Using the spin of an open shell in a 2-RDM bound: 5 electrons in 6 orbitals of Si₅⁺ as a trigonal bipyramid with edges of 2.55 Å

Si₅⁺, as a trigonal bipyramid (apexes last) with edges of 2.55 Å. We keep 5 electrons in 6 localized ROHF/6-31G orbitals of the doublet, and freeze the other 64. Filled in the mean field: 1 = σ(Si2–Si3), 2 = σ(Si4–Si1–Si5). Half filled: 3 = sp(Si1) − p(Si2) + p(Si3). Empty: 4 = σ*(Si1–Si4), 5 = σ*(Si1–Si5), 6 = σ*(Si2–Si3).

H = Σ h_pq E_pq + ½ Σ (pq|rs)(E_pq E_rs − δ_qr E_ps), where E_pq = a_p†a_q + b_p†b_q, and a and b annihilate up and down electrons. Our bounds are for this finite model, defined by these rounded integrals, with h_pq = h_qp, (pq|rs) = (qp|rs) = (rs|pq) and all others zero. Repulsion integrals under 4 were replaced by their mean field. All energies are in millihartree.
h11 = −1812, h22 = −1602, h33 = −1502, h44 = −1166, h55 = −1166, h66 = −1165, h13 = 71, h14 = 2, h15 = 2, h24 = −74, h25 = 74, h34 = 11, h35 = 11, h45 = −15
(11|11) = 368, (11|22) = 223, (11|33) = 228, (11|44) = 215, (11|55) = 215, (11|66) = 307, (22|22) = 320, (22|33) = 269, (22|44) = 264, (22|55) = 264, (22|66) = 184, (33|33) = 326, (33|44) = 224, (33|55) = 224, (33|66) = 197, (44|44) = 324, (44|55) = 179, (44|66) = 179, (55|55) = 324, (55|66) = 179, (66|66) = 305
(12|12) = 5, (13|13) = 27, (14|14) = 4, (15|15) = 4, (16|16) = 62, (23|23) = 15, (24|24) = 53, (25|25) = 53, (34|34) = 14, (35|35) = 14, (36|36) = 11, (45|45) = 7
(11|13) = 23, (11|14) = −5, (11|15) = −5, (11|34) = −4, (11|35) = −4, (11|45) = 4, (22|13) = −33, (22|24) = 33, (22|25) = −33, (22|45) = −15, (33|13) = −34, (33|14) = 4, (33|15) = 4, (33|24) = 46, (33|25) = −46, (33|34) = −11, (33|35) = −11, (33|45) = −21, (44|12) = 7, (44|13) = −18, (44|14) = −4, (44|15) = 4, (44|23) = −8, (44|24) = −31, (44|25) = −41, (44|34) = 18, (44|35) = −12, (55|12) = −7, (55|13) = −18, (55|14) = 4, (55|15) = −4, (55|23) = 8, (55|24) = 41, (55|25) = 31, (55|34) = −12, (55|35) = 18, (66|13) = 28, (66|14) = −4, (66|15) = −4, (66|24) = −4, (66|25) = 4
(12|23) = −5, (13|24) = −14, (13|25) = 14, (13|45) = 6, (14|24) = 6, (14|34) = −4, (15|25) = −6, (15|35) = −4, (16|36) = 22, (23|24) = 4, (23|25) = 4, (23|34) = 8, (23|35) = −8, (24|25) = −8, (24|34) = −14, (24|45) = −12, (25|35) = 14, (25|45) = 12, (34|35) = −8

How cheaply can we narrow the window on the energy E of the lowest doublet, and how much comes from its spin alone? The variational 2-RDM (two-electron reduced density matrix) lower bound, or bootstrap, is a semidefinite program. Its unknowns are the one- and two-body moments (expectation values), and it minimizes ⟨H⟩ under conditions that the true state meets. The moments that it finds, the minimizer, need not be those of any state. They can be taken real, and averaged over spin rotations and the changes of orbitals' signs that leave H unchanged. For an open shell, averaging over rotations makes the program smaller but the bound weaker. We start with the sum rules ⟨N⟩ = 5, ⟨E_pq N⟩ = 5⟨E_pq⟩ and ⟨S²⟩ = ¾, and with ⟨O†O⟩ ≥ 0 for every O that removes two electrons (the P condition), adds two (Q) or moves one (G). Our plan from the start is to take the state with Sz = S in place of the average over rotations. In the first step we compare that with some cheap conditions, and then we set a target for the gap. At each later step we try further conditions, going on to larger ones, up to a limit, if none gains much. We shortlist them by their results, and from that list keep the cheapest that meets the target, or else the cheapest that gains at least half as much as the best.

For orbital 1, say, α1 = a1†a1, β1 = b1†b1, α1′ = 1 − α1, n1 = E11, m1 = 2 − n1, S1 is its spin, and s1 and d1 project on single and double occupation. A configuration lists the number of electrons in each orbital. The upper bound comes from a truncated configuration-interaction (CI) trial state, here CISD (up to two electrons moved from 221000), at −5822.306. Its main configurations, with their weights rounded down, are 221000 98.1%, 201200 0.46%, 201020 0.46%, 021002 0.35%, 211100 0.11%, 211010 0.11%. We build several such states with the help of full CI, which is affordable here, and pick one with a small error. Full CI also guides the search, by showing how much is left to gain. Numbers are computed in floating point unless they are called proved. Proved bounds are rounded outwards. Unproved energies and gains can be off by 1 in their last digit, as we round them so that they add up. Working uses the printed numbers, an expectation value given without working uses the unrounded moments, and a 0 may be a small number rounded.

Step 1. P, Q and G give −5825.252, which leaves a gap of 2.946. We show a few of the moments, rounded, in units of 10⁻⁴. We mostly pick ones that differ a lot from the trial state's, or that a test below depends on.
moment | meaning | trial state | minimizer
d6 | σ*(Si2–Si3) doubly occupied | 44 | 53
m1m2 | holes in σ(Si2–Si3) times holes in σ(Si4–Si1–Si5) | 13 | 122
S2·S3 | spin correlation of σ(Si4–Si1–Si5) and orbital 3 | −2 | 10
S3·S6 | spin correlation of orbital 3 and σ*(Si2–Si3) | 0 | 24
S4·S6 | spin correlation of σ*(Si1–Si4) and σ*(Si2–Si3) | 0 | 1
E61² | a pair from σ(Si2–Si3) to σ*(Si2–Si3) | −1178 | −1306
E31E42 | electrons from σ(Si2–Si3) to orbital 3 and from σ(Si4–Si1–Si5) to σ*(Si1–Si4) | 337 | 602
Against the trial state, the minimizer changes the terms of H that move no electrons by +3.62. Among the others, it saves most on moving a pair from σ(Si2–Si3) to σ*(Si2–Si3) (−0.79), then two electrons from σ(Si2–Si3) and σ(Si4–Si1–Si5) to orbital 3 and σ*(Si1–Si4) (−0.74), then two electrons from σ(Si2–Si3) and σ(Si4–Si1–Si5) to orbital 3 and σ*(Si1–Si5) (−0.74).

In this step we search separately for inequalities that involve the total spin, and reserve up to two numbered tests for them, even if other kinds of test promise more. To find the other numbered tests, we scan thousands of simple inequalities and equations at the minimizer, and pick a few that it breaks, favouring short ones with a large estimated gain. For contrast, we sometimes add one that it meets.

(1) While σ*(Si2–Si3) holds one electron, the other orbitals have spin 0 or 1, to make ½ in all. Then S6·S = ½(S² + S6² − (S − S6)²) is ¾ or −¼. So S6·S ≤ ¾ s6.
⟨S6·S⟩ = ⟨¾ s6 + S1·S6 + S2·S6 + S3·S6 + S4·S6 + S5·S6⟩ = ¾(1) + 0 + (−1) + 24 + 1 + 1 = 25.75
⟨¾ s6 − S6·S⟩ = ¾(1) − 25.75 = −25, which is impossible. The trial state gives 0.

(2) Let T = S2 + S6, the spin of σ(Si4–Si1–Si5) and σ*(Si2–Si3), and R = S − T. They must couple to spin ½, so T·S = ½(S² + T² − R²) is 0 if T² = 0, and otherwise has these ranges: T² = ¾, −¼ to ¾; T² = 2, −½ to 1. So T² − T·S ≥ 0.
⟨T·R⟩ = ⟨S1·S2 + S2·S3 + S2·S4 + S2·S5 + S1·S6 + S3·S6 + S4·S6 + S5·S6⟩ = −2 + 10 + (−6) + (−6) + 0 + 24 + 1 + 1 = 22
With T·S = T² + T·R, ⟨T² − T·S⟩ = ⟨−T·R⟩ = −22, which is impossible. The trial state gives 10.1. Mixing in 22/32.1 ≈ 69% of the trial state would repair it, so alone it can close at most that much of the gap.

(3) The spin of orbital 3 can couple to σ*(Si2–Si3) only while that holds one electron, and S3·S6 is −¾ in a singlet and ¼ in a triplet. So S3·S6 ≤ ¼ s6.
⟨¼ s6 − S3·S6⟩ = ¼(1) − 24 = −23.75, which is impossible. The trial state gives 0.

Erdahl's T1 condition is ⟨O†O + OO†⟩ ≥ 0 for any sum O of products of three annihilators. The three-body terms cancel. T2 is like T1, but for products of a creator followed by two annihilators. Braces limit O to some orbitals. Three sets in braces give the orbitals for each of O's three factors. We can ask that a few orbitals have a positive reduced density matrix, with only the electron numbers and spins that the other orbitals can complete. Its higher moments are new unknowns, shared with any other condition on those orbitals.
A condition's cost is its number of Lagrange multipliers: one for an equation or inequality, and r(r + 1)/2 for each spin block with r rows, which makes 2034 for P, Q and G. Its least eigenvalue is that of its matrix at the current minimizer, in the moments' units, with a row for each distinct product of operators. Its gain is the rise in the bound when we add it and solve again. A density matrix has a row for each allowed state. Higher moments are chosen to make the least eigenvalue as large as possible, even where kept conditions share them.
Instead of averaging over rotations, we can take the member |ψ⟩ of the multiplet with Sz = S. Its up and down moments are then separate unknowns, the sum rules say that N↑ − 3, N↓ − 2 and S₊ = Σ a_p†b_p annihilate it, and each block has one change in Sz instead of one spin.
To search for good orbitals for a type of condition, we estimate the gains of many choices, solve with up to three of the most promising, and list the best. Other candidates may just take the orbitals of a numbered test. In all we solve with 16 conditions, and list 10.
condition | cost | least eigenvalue | gain
(2) alone | 1 | – | 0.042
(1) for every choice of orbitals | 6 | – | 0.071
density matrix of {3,6} | 15 | −12 | 0.067
(2) for every choice of orbitals | 15 | – | 0.043
(3) for every choice of orbitals | 30 | – | 0.075
T1 on {6}{2,3,4,5}{1,2,3,4,5} | 355 | −26 | 0.442
T2 on {3,4,5} | 423 | −29 | 0.376
T1 on {1,2,3,4,5} | 875 | −40 | 0.966
T2 on {2,4,5}†{1,3,4}{2,3,5} | 1626 | −54 | 1.122
P, Q and G for Sz = S | 5772 | – | 2.206
Taking Sz = S gains most in this table, but we put a low cap on the others' cost. Adding all of T1 instead would gain 1.412 at a cost of 2695. As planned, we take Sz = S from now on, and the gap falls to 0.740. We set a target of 0.2.

Step 2.
moment | meaning | trial state | minimizer
m1m2 | holes in σ(Si2–Si3) times holes in σ(Si4–Si1–Si5) | 13 | 129
m2n6 | holes in σ(Si4–Si1–Si5) times electrons in σ*(Si2–Si3) | 0 | 98
α2 − β2 | spin density of σ(Si4–Si1–Si5) | 33 | 58
α3 − β3 | spin density of orbital 3 | 9942 | 9916
E41E32 | electrons from σ(Si2–Si3) to σ*(Si1–Si4) and from σ(Si4–Si1–Si5) to orbital 3 | −176 | −285

(4) In a doublet, the spins of σ(Si4–Si1–Si5) and orbital 3 are correlated equally along every axis, since S2·S3 − 3 S2z S3z has spin 2, which can't couple ½ to ½.
⟨S2·S3 − 3 S2z S3z⟩ = ⟨½ α2′α3 − ½ β2′α3 − ½ α2′β3 − a2†b3†b2a3 + ½ β2′β3⟩ = ½(92) − ½(127) − ½(16) − 4 + ½(35) = −12, which is impossible.

(5) X = β1′ + β4 + β5 − α2′ − β6 takes integer values, so X(X − 1) ≥ 0.
⟨½X(X − 1)⟩ = ⟨α2′ + β6 − β1′α2′ + β1′β4 + β1′β5 − β1′β6 − α2′β4 − α2′β5 + α2′β6 + β4β5 − β4β6 − β5β6⟩ = 106 + 47 − 34 + 17 + 17 − 47 − 51 − 51 + 14 + 0 − 12 − 12 = −6, which is impossible. The trial state gives 8. So alone it can close at most 6/14 ≈ 43% of the gap.

(6) Let T = S3 + S4 + S6, the spin of orbital 3, σ*(Si1–Si4) and σ*(Si2–Si3), and X = s3 − s4 − s6. If just 3 is singly occupied, X = 1 and a spin is left over, so T² ≥ ¾. Otherwise X ≤ 0. So T² ≥ ¾X.
⟨T² − ¾X⟩ = ⟨(3/2) s4 + (3/2) s6 + 2 S3·S4 + 2 S3·S6 + 2 S4·S6⟩ = (3/2)(23) + (3/2)(1) + 2(−15) + 2(−1) + 2(0) = 4, so it holds. The trial state gives 11.8.

T2′ extends T2 by letting each of its two squares add its own single annihilators, on any of the same orbitals, to O. Spin-resolved P, Q and G count only the part of O|ψ⟩ whose spin equals its Sz = M ≥ 0. With O′ = [S₊, O] and O″ = [S₊, O′], its squared norm is ⟨O†O⟩ − ⟨O′†O′⟩/(2M + 2) + ⟨O″†O″⟩/(2(2M + 2)(2M + 3)). The quadrupole sum rules say that all two-body operators of spin 2 have zero expectation in a doublet.
We solve with 14 conditions, and list 9.
condition | cost | least eigenvalue | gain
(5) alone | 1 | – | 0.010
quadrupole sum rules | 120 | – | 0.228
T2 on {3,5}†{2}{4,5} | 176 | −8.6 | 0.036
density matrix of {3,4,5} | 218 | – | 0.164
T2′ on {3,5}†{5}{2,3} | 362 | −7.6 | 0.029
T1 on {2,3,4,5} | 620 | −17 | 0.239
spin-resolved Q | 786 | −4.6 | 0.035
spin-resolved P | 786 | −15 | 0.067
spin-resolved G | 3294 | −25 | 0.207
We keep the quadrupole sum rules, and the gap falls to 0.512.

Step 3.
moment | meaning | trial state | minimizer
m1m2 | holes in σ(Si2–Si3) times holes in σ(Si4–Si1–Si5) | 13 | 115
m2n6 | holes in σ(Si4–Si1–Si5) times electrons in σ*(Si2–Si3) | 0 | 86
α2 − β2 | spin density of σ(Si4–Si1–Si5) | 33 | 46
α3 − β3 | spin density of orbital 3 | 9942 | 9926
E61² | a pair from σ(Si2–Si3) to σ*(Si2–Si3) | −1178 | −1218

(7) X = α2′ + β3 + β6 − β1′ takes integer values, so X(X − 1) ≥ 0.
⟨½X(X − 1)⟩ = ⟨β1′ − β1′α2′ − β1′β3 − β1′β6 + α2′β3 + α2′β6 + β3β6⟩ = 63 − 27 − 24 − 46 + 11 + 11 + 8 = −4, which is impossible. The trial state gives 1.9. So alone it can close at most 4/5.9 ≈ 68% of the gap.

We solve with 14 conditions, and list 9.
condition | cost | least eigenvalue | gain
(7) alone | 1 | – | 0.013
T1 on {2,4,5} | 92 | −5.5 | 0.045
T2 on {2,6} | 116 | −0.83 | 0.000
T2′ on {4,5}†{6}{4,5} | 362 | −3.9 | 0.003
spin-resolved Q | 786 | −0.92 | 0.010
spin-resolved P | 786 | −5.0 | 0.038
T2 on {4,5}†{4,5}{2,3,4} | 1166 | −4.4 | 0.048
T1 on {2,3}{1,3,4}{1,3,5} | 1212 | −10 | 0.109
spin-resolved G | 3294 | −4.8 | 0.079
We keep T1 on {2,3}{1,3,4}{1,3,5}, and the gap falls to 0.403.

Step 4. The unit is now 10⁻⁵.
moment | meaning | trial state | minimizer
m1m2 | holes in σ(Si2–Si3) times holes in σ(Si4–Si1–Si5) | 135 | 982
m2n6 | holes in σ(Si4–Si1–Si5) times electrons in σ*(Si2–Si3) | 0 | 824
α2 − β2 | spin density of σ(Si4–Si1–Si5) | 329 | 411
α3 − β3 | spin density of orbital 3 | 99421 | 99302
E61² | a pair from σ(Si2–Si3) to σ*(Si2–Si3) | −11780 | −12110
Against the trial state, the minimizer changes the terms of H that move no electrons by +1.01. Among the others, it saves most on moving a pair from σ(Si2–Si3) to σ*(Si2–Si3) (−0.20), then a pair from σ(Si4–Si1–Si5) to σ*(Si1–Si4) (−0.17), then a pair from σ(Si4–Si1–Si5) to σ*(Si1–Si5) (−0.17).

(8) This tests the amplitude for moving two electrons from σ(Si4–Si1–Si5) and orbital 3 to σ(Si2–Si3) and σ*(Si1–Si4) with the T2 operators u = a2†b1b6, v = a4†b3b6 and w = a5†b3b6, writing (u,v) for ⟨u†v + vu†⟩.
(u,u) = ⟨β1α2′β6 + β1′α2β6′⟩ = ⟨β1′ − β1′α2′ − β1′β6 + α2′β6⟩ = 624 − 274 − 465 + 149 = 34
(v,v) = ⟨β3α4′β6 + β3′α4β6′⟩ = ⟨α4 − β3α4 + β3β6 − α4β6⟩ = 678 − 125 + 33 − 93 = 493
(w,w) = ⟨β3α5′β6 + β3′α5β6′⟩ = ⟨α5 − β3α5 + β3β6 − α5β6⟩ = 678 − 125 + 33 − 93 = 493
(u,v) = ⟨−a4†b1†b3a2⟩ = 153
(u,w) = ⟨−a5†b1†b3a2⟩ = −153
(v,w) = ⟨a5†a4 − a5†a4β3 − a5†a4β6⟩ = −162 − (−97) − 75 = −140
For O = 4u − v + w, (O,O) = 16(34) + 493 + 493 − 8(153) + 8(−153) − 2(−140) = −638, which is impossible. The trial state gives 252. So alone it can close at most 638/890 ≈ 72% of the gap.

We solve with 20 conditions, and list 12. From a long list like this one we also drop some at random, but never the best of all.
condition | cost | least eigenvalue | gain
(8) alone | 1 | – | 0.019
(8) with any coefficients | 6 | −36 | 0.019
T1 on {2,4,5} | 92 | −33 | 0.024
T2 on {2,6} | 116 | −22 | 0.001
density matrix of {1,2,6} | 218 | – | 0.063
T1 on {2,3,4,5} | 620 | −37 | 0.055
spin-resolved P | 786 | −34 | 0.021
spin-resolved Q | 786 | −7.9 | 0.006
T2′ on {3,5}†{1,5}{2,3} | 1128 | −16 | 0.004
T2 on {3,4,5}†{4,5}{2,3,4} | 2592 | −23 | 0.027
T1 on {1,2,3,4,5} | 2660 | −70 | 0.135
spin-resolved G | 3294 | −22 | 0.048
We keep T1 on {1,2,3,4,5}, and the gap falls to 0.268.

Step 5.
moment | meaning | trial state | minimizer
d6 | σ*(Si2–Si3) doubly occupied | 440 | 458
m1n6 | holes in σ(Si2–Si3) times electrons in σ*(Si2–Si3) | 1587 | 1661
m2n6 | holes in σ(Si4–Si1–Si5) times electrons in σ*(Si2–Si3) | 0 | 546
α2 − β2 | spin density of σ(Si4–Si1–Si5) | 329 | 375
α3 − β3 | spin density of orbital 3 | 99421 | 99352

(9) X = β2′ + β6 − α6 takes integer values, so X(X − 1) ≥ 0.
⟨½X(X − 1)⟩ = ⟨α6 − β2′α6 + β2′β6 − α6β6⟩ = 461 − 164 + 133 − 458 = −28, which is impossible. The trial state gives 0.

(10) This tests the amplitude for moving an electron from σ(Si2–Si3) to orbital 3 with the T1 operators u = a1b1a6, v = a1b3a6 and w = a3b3a6.
(u,u) = ⟨α1β1α6 + α1′β1′α6′⟩ = ⟨α6 + α1′β1′ − α1′α6 − β1′α6⟩ = 461 + 373 − 373 − 458 = 3
(v,v) = ⟨α1β3α6 + α1′β3′α6′⟩ = ⟨α1′ − α1′β3 − α1′α6 + β3α6⟩ = 377 − 20 − 373 + 27 = 11
(w,w) = ⟨α3β3α6 + α3′β3′α6′⟩ = ⟨1 − α3 − β3 − α6 + α3β3 + α3α6 + β3α6⟩ = 100000 − 99641 − 289 − 461 + 146 + 339 + 27 = 121
(u,v) = ⟨−b3†b1α1′ + b3†b1α6⟩ = −(−1) + (−6) = −5
(u,w) = ⟨a3†b3†b1a1⟩ = −8
(v,w) = ⟨−a3†a1 + a3†a1β3 + a3†a1α6⟩ = −(−151) + (−19) + (−169) = −37
For O = 3u + 3v + w, (O,O) = 9(3) + 9(11) + 121 + 18(−5) + 6(−8) + 6(−37) = −113, which is impossible. The trial state gives 19.2. So alone it can close at most 113/132.2 ≈ 85% of the gap.

We solve with 13 conditions, and list 11.
condition | cost | least eigenvalue | gain
(10) alone | 1 | – | 0.004
density matrix of {2,6} | 26 | – | 0.002
(9) for every choice of orbitals | 30 | – | 0.001
T1 on {1,3,6} | 92 | −6.8 | 0.005
density matrix of {1,3,6} | 218 | – | 0.042
density matrix of {1,2,6} | 218 | – | 0.036
spin-resolved Q | 786 | −1.0 | 0.001
spin-resolved P | 786 | −13 | 0.006
T1 on {6}{1,2,3,4,5}{1,2,3,4,5} | 1370 | −30 | 0.032
T2 on {1,3,6} | 1422 | −17 | 0.012
spin-resolved G | 3294 | −10 | 0.017
We keep the density matrix of {1,3,6}, and the gap falls to 0.226.

Step 6.
moment | meaning | trial state | minimizer
m2n6 | holes in σ(Si4–Si1–Si5) times electrons in σ*(Si2–Si3) | 0 | 575
α2 − β2 | spin density of σ(Si4–Si1–Si5) | 329 | 350
α3 − β3 | spin density of orbital 3 | 99421 | 99367
E61² | a pair from σ(Si2–Si3) to σ*(Si2–Si3) | −11780 | −12102
E64E56 | electrons from σ*(Si1–Si4) to σ*(Si2–Si3) and from σ*(Si2–Si3) to σ*(Si1–Si5) | 0 | −101

(11) This tests the amplitude for moving an electron from σ*(Si1–Si4) to σ*(Si1–Si5) with the T2 operators u = a6†a4b6 and v = a6†a5b6.
(u,u) = ⟨α4α6′β6 + α4′α6β6′⟩ = ⟨α6 − α4α6 + α4β6 − α6β6⟩ = 464 − 81 + 58 − 457 = −16, which is already impossible
(v,v) = ⟨α5α6′β6 + α5′α6β6′⟩ = ⟨α6 − α5α6 + α5β6 − α6β6⟩ = 464 − 81 + 58 − 457 = −16, which is already impossible
(u,v) = ⟨−a5†a4α6 + a5†a4β6⟩ = −53 + 50 = −3
For O = u + v, (O,O) = −16 + (−16) + 2(−3) = −38, which is impossible. The trial state gives 0.

We solve with 18 conditions, and list 12.
condition | cost | least eigenvalue | gain
(11) for every choice of orbitals | 60 | – | 0.003
density matrix of {1,2,6} | 218 | – | 0.021
T1 on {1,4,5,6} | 620 | −9.8 | 0.003
spin-resolved P | 786 | −6.6 | 0.004
spin-resolved Q | 786 | −0.57 | 0.001
density matrices of {1,2,6}, {2,3,6}, {2,4,6} and {2,5,6} | 872 | – | 0.021
T1 on {1,3,4,5,6} | 2660 | −20 | 0.011
T1 on {1,6}{1,2,3}{3,4,5,6} | 2862 | −47 | 0.007
spin-resolved G | 3294 | −6.4 | 0.008
all of T1 | 8610 | −47 | 0.021
T2′ on {2,3,4,5} | 9912 | −19 | 0.012
T2′ on {1,3,4,5}†{1,4,5}{1,2,3,4,5} | 18362 | −39 | 0.048
We keep T2′ on {1,3,4,5}†{1,4,5}{1,2,3,4,5}, and the gap falls to 0.178.

That meets the target. All three spin-resolved conditions and the quadrupole sum rules, in place of our additions, would leave 0.405. Leaving out each addition in turn would lose 0.006, 0.000, 0.018, 0.020 and 0.048. So T1 on {1,2,3,4,5}, the costliest that the target can spare, could now be dropped, which would save 2660 and leave a gap of 0.196. For comparison, P, Q and G for Sz = S would leave 0.241 with all of T1 at a cost of 8610, or 0.140 with all of T2′ at a cost of 109632.

For the conditions that we kept, the Lagrange multipliers write H as a constant plus terms with nonnegative expectation values (a sum-of-squares certificate, too long to print). Rounding them and the trial state, checking in exact arithmetic and rounding the result outwards proves −5822.485 ≤ E ≤ −5822.305.
Evaluating the certificate in the trial state shows where the remaining gap is, rounded so as to add up: 0.036 in P, 0.017 in Q, 0.046 in G, 0.014 in T1 on {1,2,3,4,5}, 0.036 in the density matrix of {1,3,6} and 0.029 in T2′ on {1,3,4,5}†{1,4,5}{1,2,3,4,5}. The other conditions have under 0.001 each. Full CI gives −5822.445, so 0.139 of the gap is the trial state's own error.